Ground-state bootstrap of a soft mode with two components

On the whole of ℝ², with ħ = 1, H = ½(p_x² + p_y²) + V and
  V = −(x² + y²) + (x² + y²)² + x²y² + (x + y) − 0.5xy.
Bound the ground energy E₀ on both sides.

Bounds, including derived ones, are rounded outwards (lower ones down, upper ones up). Widths and growth factors come from the printed numbers, and keep two significant digits.

Expanded, V = x⁴ + 3x²y² + y⁴ − x² − 0.5xy − y² + x + y. The ground state is invariant under (x, y) → (y, x). The partial derivatives of V are
  V_x = 4x³ + 6xy² − 2x − 0.5y + 1
  V_y = 6x²y + 4y³ − 0.5x − 2y + 1
Stationarity, ⟨[H, O]⟩ = 0, gives
  O = xp_x: ⟨p_x²⟩ = 4⟨x⁴⟩ + 6⟨x²y²⟩ − 2⟨x²⟩ − 0.5⟨xy⟩ + ⟨x⟩
  O = p_x: 4⟨x³⟩ + 6⟨xy²⟩ − 2⟨x⟩ − 0.5⟨y⟩ + 1 = 0
So E₀ = ⟨ε⟩, with ε = 3x⁴ + 9x²y² + 3y⁴ − 2x² − xy − 2y² + 1.5x + 1.5y.

Every state has ⟨O†O⟩ ≥ 0, and the ground state also has ⟨O†[H, O]⟩ ≥ 0, as O cannot lower its energy. For O = ∂_x + W, with a polynomial W, these are ⟨P⟩ ≥ 0 and ⟨N⟩ ≥ 0, where
  P = xV_x + W² − W_x, N = ½V_xx − 2WV_x + 0.5|∇W|², and likewise in the other variables.

From below:
  O = ∂_x + 0.7 + x − 0.3y − 0.6x² − 0.3xy − 0.6y²: P₁ = 4.36x⁴ + 0.36x³y + 6.81x²y² + 0.36xy³ + 0.36y⁴ − 1.2x³ − 0.24x²y − 1.02xy² + 0.36y³ − 1.84x² − 1.52xy − 0.75y² + 3.6x − 0.12y − 0.51
  O = ∂_y + 0.7 − 0.3x + y − 0.6x² − 0.3xy − 0.6y²: P₂ = 0.36x⁴ + 0.36x³y + 6.81x²y² + 0.36xy³ + 4.36y⁴ + 0.36x³ − 1.02x²y − 0.24xy² − 1.2y³ − 0.75x² − 1.52xy − 1.84y² − 0.12x + 3.6y − 0.51
  ε − 0.5P₁ − 0.5P₂ = 0.64x⁴ − 0.36x³y + 2.19x²y² − 0.36xy³ + 0.64y⁴ + 0.42x³ + 0.63x²y + 0.63xy² + 0.42y³ − 0.705x² + 0.52xy − 0.705y² − 0.24x − 0.24y + 0.51
This equals 0.23 + vᵀGv, where the positive pivots of G's Gaussian elimination show that it is a sum of squares:
  v = (y², xy, x², y, x, 1), G = [0.64, −0.18, 0.63, 0.21, 0.2, −0.41; −0.18, 0.93, −0.18, 0.115, 0.11, 0.16; 0.63, −0.18, 0.64, 0.205, 0.21, −0.41; 0.21, 0.115, 0.205, 0.115, 0.1, −0.12; 0.2, 0.11, 0.21, 0.1, 0.115, −0.12; −0.41, 0.16, −0.41, −0.12, −0.12, 0.28], pivots ≈ 0.64, 0.88, 0.020, 0.012, 0.011, 0.0099
Hence E₀ ≥ 0.23.

From above:
  O = ∂_x + 2.5x + 0.2y: N₃ = −20x⁴ − 1.6x³y − 30x²y² − 2.4xy³ + 16x² + 3.3xy + 3.2y² − 5x − 0.4y + 2.145
  O = ∂_y + 0.2x + 2.5y: N₄ = −2.4x³y − 30x²y² − 1.6xy³ − 20y⁴ + 3.2x² + 3.3xy + 16y² − 0.4x − 5y + 2.145
  −ε − 0.21N₃ − 0.21N₄ + 0.27V_x + 0.27V_y = 1.2x⁴ + 0.84x³y + 3.6x²y² + 0.84xy³ + 1.2y⁴ + 1.08x³ + 1.62x²y + 1.62xy² + 1.08y³ − 2.032x² − 0.386xy − 2.032y² − 1.041x − 1.041y − 0.3609
This equals −1.5 + vᵀGv:
  v = (y², xy, x², y, x, 1), G = [1.2, 0.42, 1.192, 0.54, 0.5394, −1.145; 0.42, 1.216, 0.42, 0.2706, 0.2706, −0.4426; 1.192, 0.42, 1.2, 0.5394, 0.54, −1.145; 0.54, 0.2706, 0.5394, 0.258, 0.2496, −0.5205; 0.5394, 0.2706, 0.54, 0.2496, 0.258, −0.5205; −1.145, −0.4426, −1.145, −0.5205, −0.5205, 1.1391], pivots ≈ 1.2, 1.1, 0.016, 0.0083, 0.0083, 0.041
Hence E₀ ≤ 1.5.

Give weight 1 to x and y and weight 2 to each momentum. Both conditions, for all O up to a total weight, and stationarity, for products of two such O, form a semidefinite program in the moments. Its least and greatest ⟨H⟩ bound E₀, and its duals are checked exactly. The width between the bounds is relative to the zero-point energy, E₀ − min V ≈ 2.06.

constraints | free moments | lower | upper | width | seconds
⟨V⟩ with position moments only | 8 | −1.4652 | none | — | 0.02
weight 2, without ⟨O†[H, O]⟩ ≥ 0 | 7 | 0.25 | none | — | 0.03
weight 2 (8 operators) | 10 | 0.25 | 1.40 | 0.56 | 0.05
weight 3 (16 operators) | 20 | 0.579 | 0.649 | 0.034 | 0.08
weight 4 (30 operators) | 30 | 0.59152 | 0.5939 | 0.0012 | 0.2
weight 5 (50 operators) | 48 | 0.59163549 | 0.5916392 | 1.8×10⁻⁶ | 0.8
weight 6 (80 operators) | 65 | 0.59163581 | 0.59163585 | 1.9×10⁻⁸ | 2

Trial states give E₀ ≤ 0.630 (Hartree product) and E₀ ≤ 0.59163582 (44 oscillator states a variable). The bootstrap's upper bound passes the first at weight 4.

With constraints left out at weight 4, each bound's distance from the opposite end of the best interval, [0.59163581, 0.59163582], grows by the factor in brackets:

restriction | lower | upper
momenta appear in no product | 0.565 (×230) | 1.36 (×340)
no product of two momenta | 0.59115 (×4.2) | 0.5953 (×1.6)
no O above weight 2 mixes variables | 0.570 (×190) | 0.680 (×39)
⟨O†O⟩ only without momenta | 0.33 (×2300) | 0.75 (×70)
⟨O†O⟩ only to weight 3 | 0.5873 (×37) | 0.614 (×9.9)

The same constraints bound other means. The further columns are uncertified.

mean of | certified at weight 4 | a loose optimum at weight 2, without ⟨O†[H, O]⟩ ≥ 0 | Hartree product state
x | [−0.3595, −0.3571] | −0.22 | −0.34
x² | [0.38645, 0.38719] | 0.42 | 0.37
xy | [0.11610, 0.11704] | 0.042 | 0.12
x⁴ | [0.3699, 0.3713] | 0.38 | 0.34
p_x² | [1.0287, 1.0325] | 0.68 | 1.03

O = x − y + 0.07x² − 0.07y² − 0.06x³ + 0.11x²y − 0.11xy² + 0.06y³ has zero mean, ⟨O[H, O]⟩ ≤ 0.7623 and ⟨O²⟩ ≥ 0.4163, so E₁ − E₀ ≤ 1.832 (diagonalization gives 1.823). The variance of x is at least 0.257, so the dipole sum rule makes its polarizability at least 4 × 0.257² ≥ 0.264. The harmonic approximation min V + ½Σω, with min V ≈ −1.4652 and ω ≈ 0.970, 3.115, gives 0.5773, which is provably too low.